19 spin-polarized electrons in a three-dimensional parabolic dot

N = 19 spin-polarized electrons have H = Σ½(pᵢ² + rᵢ²) + ΣV(rᵢⱼ) on ℝ³, in oscillator units, with V = 4/r for each of 171 pair distances r. This is Hooke's atom with ω = 1/16 in atomic units. E is the ground-state energy.

Bounds are rounded outwards (lower ones down, upper ones up), and the constants in the Onsager bound in the safe direction. Gaps come from the printed numbers.

Filling shells gives 1 × 1.5 + 3 × 2.5 + 6 × 3.5 + 9 × 4.5 = 70.5 for V = 0, of which 69 is internal. Keeping fractions x of the internal kinetic energy and y of the trap leaves 69√(xy).

Tangent: convexity in r² gives 1/r ≥ 3/(2 × 4.45) − r²/(2 × 4.45³). Over 171 pairs that uses 19 × 4/4.45³ = 0.86245 of the trap, so E ≥ 1.5 + 69√0.13755 + 1026/4.45, at least 257.65.

Pairs: give them 0.4 of the kinetic energy and 0.92 of the trap, as 0.8p²/19 + 0.92r²/38 + 4/r each. Its levels are certified to be at least 1.4379 in odd states. So E ≥ 1.5 + 69√(0.6 × 0.08) + 171 × 1.4379 ≥ 262.49. Giving them everything, as Hall and Post do, yields 261.55.

Onsager: centre a countercharge 19 on the centre of mass, ρ = 0, filling a ball of radius 4.45. Its potential is at least 28.5(1 − ρ²/59.4075)/4.45, and its self-energy is 216.6/4.45. Spreading each electron in a ball of radius 4.45/∛19 costs at most 0.9∛19/4.45. As field energy is positive, ΣV + 0.8624493 × ½Σρᵢ² ≥ 4 × (73.01123 − 10.25386) up to rounding, so E ≥ 1.5 + 69√0.1375507 + 251.02948, at least 278.12.

From above, average the C(10, 9) determinants of least quanta at internal frequency Ω. By relative quanta q, with 1/r in units of √(Ω/2π):
q | pairs | ⟨1/r⟩ | product
1 | 1269/16 | 4/3 | 105.750
3 | 555/8 | 1 | 69.375
5 | 357/16 | 5/6 | 18.594
The sum is 193.719, so the energy is 1.5 + 34.5(Ω + 1/Ω) + 309.131√Ω, and Ω = 0.34 gives E ≤ 294.96.

Relative to the shift 294.96 − 70.5, the gaps are 17% for the tangent, 14% for pairs and 7.5% for Onsager, so 278.12 ≤ E ≤ 294.96.

For other N:
N | free | tangent point | tangent bound | radius | Onsager | Ω | upper
9 | 26.5 | 3.6 | 73.44 | 3.6 | 75.72 | 0.44 | 82.25
18 | 66 | 4.4 | 235.51 | 4.35 | 253.42 | 0.35 | 269.31
20 | 75 | 4.55 | 280.58 | 4.5 | 303.75 | 0.33 | 321.51
38 | 177 | 5.5 | 819.99 | 5.5 | 914.62 | 0.27 | 953.96